Ternary alloy on the honeycomb lattice: how to share the energy among clusters

The infinite honeycomb lattice consists of the integer points (x, y) with x − y not divisible by 3, with metric R² = x² + xy + y². Each site holds an atom X, Y or Z. An X or Y has the energy −μ, and a pair of them has V, labelled by its symmetry class and species. Z has no energy.

class | R² | example | pairs per site
1 | 1 | (1,0) to (0,1) | 3/2
2 | 3 | (2,0) to (0,1) | 3

Bound the ground-state energy per site, E₀, for (V₁_XX, V₁_YY, V₁_XY, V₂_XX, V₂_YY, V₂_XY, μ_X, μ_Y) = (3, 2, −1, 1, 1, 1, 1, 6), (8, 2, 1, 4, 2, 1, 12, 4) and (10, 7, 7, 7, 6, −2, 34, 10).

With θ and P the fractions of sites and of ordered pairs that hold those species, the energy per site is E = (3/2)V₁_XX P₁_XX + (3/2)V₁_YY P₁_YY + 3V₁_XY P₁_XY + 3V₂_XX P₂_XX + 3V₂_YY P₂_YY + 6V₂_XY P₂_XY − μ_X θ_X − μ_Y θ_Y. If a cluster's energy ε averages to E over its symmetry images, then E₀ ≥ min ε. Equal shares divide each coefficient by the number of such terms in the cluster. Optimized shares, from a linear program, move weight between terms that are congruent under the lattice's symmetries. Consistent marginals also allow differences of congruent products that are not in H, which average to zero too. Every bound is checked exactly on all states. The clusters need not be nested, and a site's letter also stands for its value.

sites | cluster | terms in θ_X, θ_Y, P₁_XX, P₁_YY, P₁_XY, P₂_XX, P₂_YY, P₂_XY | states up to symmetry
4 | a (1,−1), b (1,0), c (2,0), d (0,1) | 4, 4, 3, 3, 6, 3, 3, 6 | 30
6 | a (1,0), b (2,0), c (0,1), d (2,1), e (0,2), f (1,2) | 6, 6, 6, 6, 12, 6, 6, 12 | 92
7 | a (1,0), b (2,0), c (−1,1), d (0,1), e (2,1), f (0,2), g (1,2) | 7, 7, 7, 7, 14, 8, 8, 16 | 1215

The 4-site cluster can be checked by hand. The table below lists its states up to symmetry, with their sums of the terms in θ_X, θ_Y, P₁_XX, P₁_YY, P₁_XY, P₂_XX, P₂_YY, P₂_XY, and their energies.
For (3, 2, −1, 1, 1, 1, 1, 6), equal shares for (θ_X, θ_Y, P₁_XX, P₁_YY, P₁_XY, P₂_XX, P₂_YY, P₂_XY) are (−1/4, −3/2, 3/2, 1, −1/2, 1, 1, 1), which gives ε₁ ≥ −13/4. Adding −(15/52)(aˣ + cˣ + dˣ) + (45/52)bˣ − (5/26)(aʸ + cʸ + dʸ) + (15/26)bʸ + (5/26)(aʸbˣ + bˣcʸ + bˣdʸ) − (5/26)(aˣbʸ + bʸcˣ + bʸdˣ) (aˣ is 1 if a holds X, and otherwise 0), which averages to 0, gives ε₁′ ≥ −31/13.
For (8, 2, 1, 4, 2, 1, 12, 4), equal shares are (−3, −1, 4, 1, 1/2, 4, 2, 1), which gives ε₂ ≥ −7/2. Adding −(1/8)(aˣ + cˣ + dˣ) + (3/8)bˣ − (1/8)(aʸ + cʸ + dʸ) + (3/8)bʸ, which averages to 0, gives ε₂′ ≥ −13/4.
For (10, 7, 7, 7, 6, −2, 34, 10), equal shares are (−17/2, −5/2, 5, 7/2, 7/2, 7, 6, −2), which gives ε₃ ≥ −33/2. Adding (1/2)(aˣ + cˣ + dˣ) − (3/2)bˣ + (5/2)(aʸ + cʸ + dʸ) − (15/2)bʸ − (3/2)(aʸbˣ + bˣcʸ + bˣdʸ) + (3/2)(aˣbʸ + bʸcˣ + bʸdˣ), which averages to 0, gives ε₃′ ≥ −13.

abcd | sums of its terms | 4ε₁ | 26ε₁′ | 2ε₂ | 8ε₂′ | 2ε₃ | 2ε₃′
ZZZZ | 0, 0, 0, 0, 0, 0, 0, 0 | 0 | 0 | 0 | 0 | 0 | 0
ZZZX | 1, 0, 0, 0, 0, 0, 0, 0 | −1 | −14 | −6 | −25 | −17 | −16
ZZZY | 0, 1, 0, 0, 0, 0, 0, 0 | −6 | −44 | −2 | −9 | −5 | 0
ZZXX | 2, 0, 0, 0, 0, 1, 0, 0 | 2 | −2 | −4 | −18 | −20 | −18
ZZXY | 1, 1, 0, 0, 0, 0, 0, 1 | −3 | −32 | −6 | −26 | −26 | −20
ZZYY | 0, 2, 0, 0, 0, 0, 1, 0 | −8 | −62 | 0 | −2 | 2 | 12
ZXZZ | 1, 0, 0, 0, 0, 0, 0, 0 | −1 | 16 | −6 | −21 | −17 | −20
ZXZX | 2, 0, 1, 0, 0, 0, 0, 0 | 4 | 41 | −4 | −14 | −24 | −26
ZXZY | 1, 1, 0, 0, 1, 0, 0, 0 | −9 | −36 | −7 | −26 | −15 | −16
ZXXX | 3, 0, 2, 0, 0, 1, 0, 0 | 13 | 92 | 6 | 25 | −17 | −18
ZXXY | 2, 1, 1, 0, 1, 0, 0, 1 | 0 | 15 | −3 | −11 | −26 | −26
ZXYY | 1, 2, 0, 0, 2, 0, 1, 0 | −13 | −62 | −4 | −15 | −1 | 0
ZYZZ | 0, 1, 0, 0, 0, 0, 0, 0 | −6 | −24 | −2 | −5 | −5 | −20
ZYZX | 1, 1, 0, 0, 1, 0, 0, 0 | −9 | −56 | −7 | −26 | −15 | −26
ZYZY | 0, 2, 0, 1, 0, 0, 0, 0 | −8 | −42 | −2 | −6 | −3 | −13
ZYXX | 2, 1, 0, 0, 2, 1, 0, 0 | −8 | −62 | −4 | −15 | −11 | −18
ZYXY | 1, 2, 0, 1, 1, 0, 0, 1 | −7 | −48 | −5 | −19 | −17 | −23
ZYYY | 0, 3, 0, 2, 0, 0, 1, 0 | −6 | −34 | 2 | 9 | 11 | 6
XZXX | 3, 0, 0, 0, 0, 3, 0, 0 | 9 | 36 | 6 | 21 | −9 | −6
XZXY | 2, 1, 0, 0, 0, 1, 0, 2 | 4 | 6 | −2 | −11 | −33 | −26
XZYY | 1, 2, 0, 0, 0, 0, 1, 2 | −1 | −24 | −2 | −11 | −23 | −12
XXXX | 4, 0, 3, 0, 0, 3, 0, 0 | 26 | 169 | 24 | 96 | 4 | 4
XXXY | 3, 1, 2, 0, 1, 1, 0, 2 | 13 | 92 | 9 | 36 | −23 | −22
XXYY | 2, 2, 1, 0, 2, 0, 1, 2 | 0 | 15 | 2 | 8 | −16 | −14
XYXX | 3, 1, 0, 0, 3, 3, 0, 0 | −3 | −42 | 7 | 28 | 7 | 4
XYXY | 2, 2, 0, 1, 2, 1, 0, 2 | −2 | −28 | 0 | 0 | −17 | −19
XYYY | 1, 3, 0, 2, 1, 0, 1, 2 | −1 | −14 | 1 | 4 | −7 | −8
YZYY | 0, 3, 0, 0, 0, 0, 3, 0 | −6 | −54 | 6 | 21 | 21 | 36
YXYY | 1, 3, 0, 0, 3, 0, 3, 0 | −13 | −62 | 3 | 12 | 25 | 28
YYYY | 0, 4, 0, 3, 0, 0, 3, 0 | 0 | 0 | 10 | 40 | 37 | 37

For (3, 2, −1, 1, 1, 1, 1, 6), take species Z at (1,0); species X at (2,1), (0,2); otherwise species Y, with periods (3,0), (0,3) (6-site √3×√3 cell). Its moments (θ_X, θ_Y, P₁_XX, P₁_YY, P₁_XY, P₂_XX, P₂_YY, P₂_XY) are (1/3, 1/2, 0, 0, 1/3, 1/6, 1/2, 0), so E₀ ≤ −7/3. The table gives a lowest state of each cluster under equal shares, and its lower bounds. Gaps, in brackets, are relative to the ordering energy (a uniformly random configuration’s energy minus this one’s), −1/2 + 7/3 = 11/6. Consistent marginals gain nothing over optimized shares on these clusters. An entry “same” repeats the bound to its left.

sites | lowest state | equal | optimized
4 | ZXYY | −13/4 (50%) | −31/13 (2.8%)
6 | ZYYXXY | −7/3 | same
7 | ZYYZXZY | −155/56 (24%) | −7/3

So E₀ = −7/3. On 4 sites equal shares pick ZXYY, which, averaged over the cluster's symmetries, gives ⟨bˣ⟩ = 1 but ⟨aˣ⟩ = 0, although these are congruent.

For (8, 2, 1, 4, 2, 1, 12, 4), take species Y at (0,1), (2,1); species X at (3,1), (1,3); otherwise species Z, with periods (2,2), (−2,4) (8-site 2×2 cell). Its moments are (1/4, 1/4, 0, 0, 1/12, 0, 0, 1/12), so E₀ ≤ −13/4. Gaps, in brackets, are relative to the ordering energy, −2/3 + 13/4 = 31/12. Consistent marginals gain nothing over optimized shares on these clusters.

sites | lowest state | equal | optimized
4 | ZXZY | −7/2 (9.7%) | −13/4
6 | ZZXXZZ | −4 (29%) | same
7 | ZZXZXZY | −53/14 (21%) | −13/4

So E₀ = −13/4.

For (10, 7, 7, 7, 6, −2, 34, 10), take species Y at (0,1); species Z at (2,1), (0,2); otherwise species X, with periods (3,0), (0,3) (6-site √3×√3 cell). Its moments are (1/2, 1/6, 2/9, 0, 1/18, 1/6, 0, 1/6), so E₀ ≤ −38/3. Gaps, in brackets, are relative to the ordering energy, −13/2 + 38/3 = 37/6.

sites | lowest state | equal | optimized | marginals
4 | XZXY | −33/2 (62%) | −13 (5.4%) | same
6 | ZXYYXZ | −79/6 (8.1%) | same | same
7 | ZXXZXYZ | −215/14 (44%) | −77/6 (2.7%) | −38/3

So E₀ = −38/3. On 4 sites equal shares pick XZXY, which gives ⟨bʸ⟩ = 0 but ⟨aʸ⟩ = 1/3.

The linear programs for the two largest clusters took 0.04 s on 6 sites and 0.7 s on 7 sites.